Glauber dynamics of the Ising antiferromagnet in a field on the centred square lattice

Every site of the centred square lattice (each corner site has 4 axial bonds and 4 diagonal bonds; each centre site has 4 diagonal bonds) has a spin + or −. A configuration's weight has a factor 4/5 per bond with equal spins and 3 per +. At rate 1 each site is redrawn given the rest. Bound the generator's least nonzero decay rate Δ, for all large periodic systems whose sides are multiples of 6 cells.

All bounds and ranges are rounded outwards (lower limits down, upper ones up). The percentage width comes from the printed bounds.

Dobrushin's bound. A one-site difference between two coupled copies heals at rate 1. It spreads to a neighbour no faster than its influence, the total variation by which it changes that neighbour's law. So Δ ≥ 1 − Σ influence. Throughout, outside neighbours are treated as independent, even if shared or adjacent, which only adds cases. A site's law, as one neighbour (the partner) changes, with one row for each value of its odds:
other neighbours | odds +:− without the partner | P(+) if the partner is +, − | influence (decimals rounded up)
corner site, axial bond (largest only):
axial +++, diagonal ++++ | 49152:78125 | 196608/587233, 12288/27913 | 0.1055
axial +++, diagonal +++− | 3072:3125 | 12288/27913, 768/1393 | 0.1112
axial +++, diagonal ++−− | 192:125 | 768/1393, 48/73 | 0.1063
axial +++, diagonal +−−− | 12:5 | 48/73, 3/4 | 27/292
axial +++, diagonal −−−− | 15:4 | 3/4, 75/91 | 27/364
corner site, diagonal bond (largest only):
axial ++++, diagonal +++ | 49152:78125 | 196608/587233, 12288/27913 | 0.1055
axial ++++, diagonal ++− | 3072:3125 | 12288/27913, 768/1393 | 0.1112
axial ++++, diagonal +−− | 192:125 | 768/1393, 48/73 | 0.1063
axial ++++, diagonal −−− | 12:5 | 48/73, 3/4 | 27/292
axial +++−, diagonal −−− | 15:4 | 3/4, 75/91 | 27/364
centre site, diagonal bond:
diagonal +++ | 192:125 | 768/1393, 48/73 | 0.1063
diagonal ++− | 12:5 | 48/73, 3/4 | 27/292
diagonal +−− | 15:4 | 3/4, 75/91 | 27/364
diagonal −−− | 375:64 | 75/91, 1875/2131 | 0.0557
With the largest influences rounded up, weighting corner and centre sites 8:5 multiplies each term by the neighbour's weight over the site's, and 1 − max(4·0.1112 + (5/2)·0.1063, (32/5)·0.1112) gives Δ ≥ 0.288.

Pairs. Minus the generator is a sum H of projectors hₓ = 1 − (conditional average over site x), which commute unless adjacent, so H² ≥ H + Σ{h,h′} over bonds. Also {h,h′} ≥ −c(th + h′/t) for any t > 0, with c the two sites' maximal correlation given the rest. The largest distinct values:
bond | their odds without each other | joint weights | c²
axial | 49152:78125, 3072:3125 | [[150994944,192000000], [300000000,244140625]] | 0.011713
axial | 3072:3125, 3072:3125 | [[9437184,12000000], [12000000,9765625]] | 0.012344
axial | 3072:3125, 192:125 | [[589824,480000], [750000,390625]] | 0.011800
axial | 192:125, 192:125 | [[36864,30000], [30000,15625]] | 0.011280
diagonal | 49152:78125, 192:125 | [[9437184,7680000], [18750000,9765625]] | 0.0112
diagonal | 3072:3125, 192:125 | [[589824,480000], [750000,390625]] | 0.0118
diagonal | 3072:3125, 12:5 | [[36864,19200], [46875,15625]] | 0.0103
diagonal | 192:125, 192:125 | [[36864,30000], [30000,15625]] | 0.0113
So c ≤ 0.1112 on axial bonds and 0.1087 on diagonal bonds. Then weighting corner and centre sites 5:3 multiplies each term by the neighbour's weight over the site's, and 1 − max(4·0.1112 + (12/5)·0.1087, (20/3)·0.1087) gives Δ ≥ 0.275.

The coefficient of h may depend on the other sites, which h leaves alone. An exact check shows {h,h′} + ah + a′h′ ≥ 0 with these a, listed by the site's odds without its partner, for partner +, −:
corner site, axial bond: 49152:78125 → 0.1, 0.109; 234375:16384 → 0.02, 0.157; 3072:3125 → 0.099, 0.124; 9375:1024 → 0.036, 0.083; 192:125 → 0.092, 0.13; 375:64 → 0.048, 0.109; 12:5 → 0.08, 0.127; 15:4 → 0.064, 0.118
centre site, diagonal bond: 192:125 → 0.158, 0.201; 12:5 → 0.143, 0.194; 15:4 → 0.121, 0.178; 375:64 → 0.097, 0.158
corner site, diagonal bond: 49152:78125 → 0.058, 0.067; 3072:3125 → 0.057, 0.082; 192:125 → 0.05, 0.091; 12:5 → 0.041, 0.094; 15:4 → 0.031, 0.092; 375:64 → 0.022, 0.085; 9375:1024 → 0.013, 0.091; 234375:16384 → 0.029, 0.001
Over its bonds, a site's a add up, for example, to 4·0.092 + 2·0.082 + 2·0.05 = 0.632 amid axial ++++, diagonal ++−− (corner); 0.124 + 3·0.092 + 0.082 + 3·0.05 = 0.632 amid axial +++−, diagonal +++− (corner); 2·0.124 + 2·0.092 + 4·0.05 = 0.632 amid axial ++−−, diagonal ++++ (corner); 2·0.13 + 2·0.08 + 0.091 + 3·0.041 = 0.634 amid axial ++−−, diagonal +++− (corner); 3·0.13 + 0.08 + 4·0.041 = 0.634 amid axial +−−−, diagonal ++++ (corner); 0.201 + 3·0.143 = 0.63 amid diagonal +++− (centre); 2·0.194 + 2·0.121 = 0.63 amid diagonal ++−− (centre). The largest possible sum is 0.634, so Δ ≥ 0.366.

Clusters. A semidefinite program shares the products in H² among the bonds and the connected sets of k sites, so that each set's Σb{h,h′} + Σah is ≥ 0 for every boundary. Then Δ ≥ 1 − Σa, summed over the sets that contain a site.
k | shapes | boundary cases | Δ ≥ (each a constant) | Δ ≥ (each a depends on the neighbours) | unknowns in the latter | seconds
2 | 2 | 68 | 0.289 | 0.371 | 40 | 0.05
3 | 5 | 806 | 0.559 | 0.590 | 231 | 2
Without the positive products of non-neighbours, k = 3 gives 0.589.

Upper bound. Δ ≤ ⟨H²⟩/⟨H⟩ for any test function. Take Σεₓuₓ, with u = 1, −1 on +, − and ε having phases in multiples of π/3 whose differences have mean cosine −1 on axial bonds and 0 on diagonal bonds (averaging over the pattern's symmetric images gives every such bond that mean), of size 4:1 on corner and centre sites. With dₓ = hₓuₓ, the ratio is 1 + 2Σ_bonds Re(ε*ε′)⟨dd′⟩/Σ_sites |ε|²⟨d²⟩. Each average lies between its extremes over all boundary conditions of a surrounding patch:
patch | ⟨d²⟩ corner | ⟨d²⟩ centre | ⟨dd′⟩ axial | ⟨dd′⟩ diagonal | Δ ≤
14 sites (0.06 s) | 0.817 to 0.935 | 0.765 to 0.872 | 0.0785 to 0.0965 | 0.0694 to 0.091 | 0.683
20 sites (0.8 s) | 0.837 to 0.917 | 0.789 to 0.832 | 0.08 to 0.0933 | 0.0731 to 0.0846 | 0.670
Per cell, the last is 1 + (−64·0.08)/(16·0.917 + 0.832). So 0.590 ≤ Δ ≤ 0.670, a width of 12% of the upper bound.